Consistent marginals for the spin-½ XXZ sawtooth chain

Each cell n ∈ ℤ has spins aₙ and bₙ of length ½ (ħ = 1), and

H = Σₙ [aˣₙbˣₙ + aʸₙbʸₙ + bˣₙaˣₙ₊₁ + bʸₙaʸₙ₊₁ − 0.5 (aᶻₙbᶻₙ + bᶻₙaᶻₙ₊₁) − 0.75 (aˣₙaˣₙ₊₁ + aʸₙaʸₙ₊₁) + 0.375 aᶻₙaᶻₙ₊₁].

Bound the ground-state energy per cell, e, by requiring a cluster's density matrix to look translation invariant.

Gaps and percentages come from the printed, rounded numbers, unless stated otherwise.

On the consecutive sites a₁, b₁, a₂, b₂, a₃, b₃ (written a₁…b₃), sharing each term equally among its copies gives

K = (1/3) (aˣ₁bˣ₁ + aʸ₁bʸ₁ + aˣ₂bˣ₂ + aʸ₂bʸ₂ + aˣ₃bˣ₃ + aʸ₃bʸ₃) + (1/2) (bˣ₁aˣ₂ + bʸ₁aʸ₂ + bˣ₂aˣ₃ + bʸ₂aʸ₃) − (1/6) (aᶻ₁bᶻ₁ + aᶻ₂bᶻ₂ + aᶻ₃bᶻ₃) − (1/4) (bᶻ₁aᶻ₂ + bᶻ₂aᶻ₃) − (3/8) (aˣ₁aˣ₂ + aʸ₁aʸ₂ + aˣ₂aˣ₃ + aʸ₂aʸ₃) + (3/16) (aᶻ₁aᶻ₂ + aᶻ₂aᶻ₃),

whose translates add up to H. The sectors of K begin at −0.8184 for total Sᶻ = 0 (20 states), −0.775 for ±1 (15), −0.596 for ±2 (6) and −0.15625 for ±3 (1). So e ≥ −0.8184 (bounds are verified and rounded outwards). Averaged over translations, the true state has the same reduced density matrix (marginal) on a₁…b₂ and a₂…b₃, and minimizing ⟨K⟩ under that condition raises the bound to −0.8002. To see what matters, each row below requires one more operator to have the same mean on all its copies in the cluster. Each was picked for its gain and simplicity, from up to 13 tried at that step. Any last rows that gained almost nothing are left out.

operator | copies' means in the previous optimal density matrix | e ≥ | part of the full gain so far | lost if only this row is dropped (from unrounded values)
aˣₙbˣₙ + aʸₙbʸₙ | −0.335, −0.272, −0.319 | −0.8101 | 46% | 50%
bˣₙaˣₙ₊₁ + bʸₙaʸₙ₊₁ | −0.281, −0.324 | −0.8054 | 71% | 13%
aᶻₙbᶻₙ₊₁ | −0.034, −0.006 | −0.8027 | 86% | 19%
aᶻₙbˣₙaᶻₙ₊₁bˣₙ₊₁ + aᶻₙbʸₙaᶻₙ₊₁bʸₙ₊₁ | −0.031, −0.028 | −0.8021 | 90% | 2%
aˣₙaˣₙ₊₁ + aʸₙaʸₙ₊₁ | 0.303, 0.309 | −0.8019 | 91% | 7%
aᶻₙaᶻₙ₊₁ | −0.062, −0.059 | −0.8007 | 97% | 6%

The multipliers of these conditions add terms that cancel between translates. Rounded, they give the certificate

K′ = 0.75 (aˣ₂bˣ₂ + aʸ₂bʸ₂) + 0.25 (aˣ₃bˣ₃ + aʸ₃bʸ₃) + 0.7 (bˣ₁aˣ₂ + bʸ₁aʸ₂) + 0.3 (bˣ₂aˣ₃ + bʸ₂aʸ₃) − 0.15 aᶻ₁bᶻ₁ − 0.2 aᶻ₂bᶻ₂ − 0.15 aᶻ₃bᶻ₃ − 0.25 bᶻ₁aᶻ₂ − 0.25 bᶻ₂aᶻ₃ − 0.95 (aˣ₁aˣ₂ + aʸ₁aʸ₂) + 0.2 (aˣ₂aˣ₃ + aʸ₂aʸ₃) − 0.4 aᶻ₁aᶻ₂ + 0.775 aᶻ₂aᶻ₃ − 0.25 aᶻ₁bᶻ₂ + 0.25 aᶻ₂bᶻ₃ − 0.3 (aᶻ₁bˣ₁aᶻ₂bˣ₂ + aᶻ₁bʸ₁aᶻ₂bʸ₂) + 0.3 (aᶻ₂bˣ₂aᶻ₃bˣ₃ + aᶻ₂bʸ₂aᶻ₃bʸ₃).

The sectors of K′ begin at −0.80071 for total Sᶻ = 0, −0.794 for ±1, −0.777 for ±2 and −0.15625 for ±3. So e ≥ −0.8008. The last row's −0.8007 uses the multipliers before rounding, and the full −0.8002 uses all the conditions, in separate certificates.

Matrix-product states of bond dimension χ give e ≤ −0.753 (χ = 2), −0.762 (χ = 4), −0.763 (χ = 8) and −0.764 (χ = 16 to 32). The best product state found has −0.6875, so the correlation energy is about 0.0765. The table's three lower bounds impose no condition, equal means for the terms of H, and equal marginals. The gap from the third to −0.764 is given relative to the correlation energy.

best cluster tried of each length | states | no condition | terms of H | marginals | gap | time
a₁b₁a₂ | 8 | −0.878 | −0.878 | −0.878 | 149% | 0.01 s
a₁…b₂ | 16 | −0.878 | −0.878 | −0.878 | 149% | 0.02 s
a₁…a₃ | 32 | −0.820 | −0.8051 | −0.8051 | 54% | 0.03 s
a₁…b₃ | 64 | −0.8184 | −0.8022 | −0.8002 | 47% | 0.04 s
b₁…b₄ | 128 | −0.798 | −0.788 | −0.785 | 27% | 0.06 s
a₁…b₄ | 256 | −0.8008 | −0.785 | −0.785 | 27% | 0.2 s
b₁…b₅ | 512 | −0.788 | −0.779 | −0.777 | 17% | 1 s

Hence −0.777 ≤ e ≤ −0.764. The lower bound comes from the marginals on b₁…b₅, by a separate certificate that is not printed. On b₁…b₅, operators outside H close 13% of the gap left at −0.779.

uncertified mean | optimum on 6 spins | on 9 | trial state
aˣₙbˣₙ + aʸₙbʸₙ | −0.305 | −0.295 | −0.289
bˣₙaˣₙ₊₁ + bʸₙaʸₙ₊₁ | −0.305 | −0.295 | −0.289
aᶻₙbᶻₙ | −0.057 | −0.050 | −0.046
bᶻₙaᶻₙ₊₁ | −0.057 | −0.050 | −0.046
aˣₙaˣₙ₊₁ + aʸₙaʸₙ₊₁ | 0.302 | 0.289 | 0.282
aᶻₙaᶻₙ₊₁ | −0.055 | −0.055 | −0.054
aᶻₙbᶻₙ₊₁ | −0.026 | −0.014 | −0.011
aᶻₙbˣₙaᶻₙ₊₁bˣₙ₊₁ + aᶻₙbʸₙaᶻₙ₊₁bʸₙ₊₁ | −0.028 | −0.023 | −0.020

The optimum has entropy under 0.01 bits on a₁…b₃ but 1.37 on a₁…b₂, a drop that no translation-invariant state can have. On b₁…b₅ the drop is 0.59 bits.

With coefficient g on O = aᶻₙaᶻₙ₊₁, equal marginals within a₁…b₄ and freshly optimized trial states with χ ≤ 16 give:

g | e ≥ | e ≤ | product state | gap | ⟨O⟩ at the optimum | in the trial state
0.1875 | −0.775 | −0.754 | −0.688 | 32% | −0.051 | −0.048
0.375 | −0.785 | −0.764 | −0.6875 | 27% | −0.057 | −0.054
0.5625 | −0.796 | −0.774 | −0.688 | 26% | −0.063 | −0.060
0.75 | −0.808 | −0.786 | −0.688 | 22% | −0.069 | −0.066
1.125 | −0.837 | −0.813 | −0.688 | 19% | −0.083 | −0.078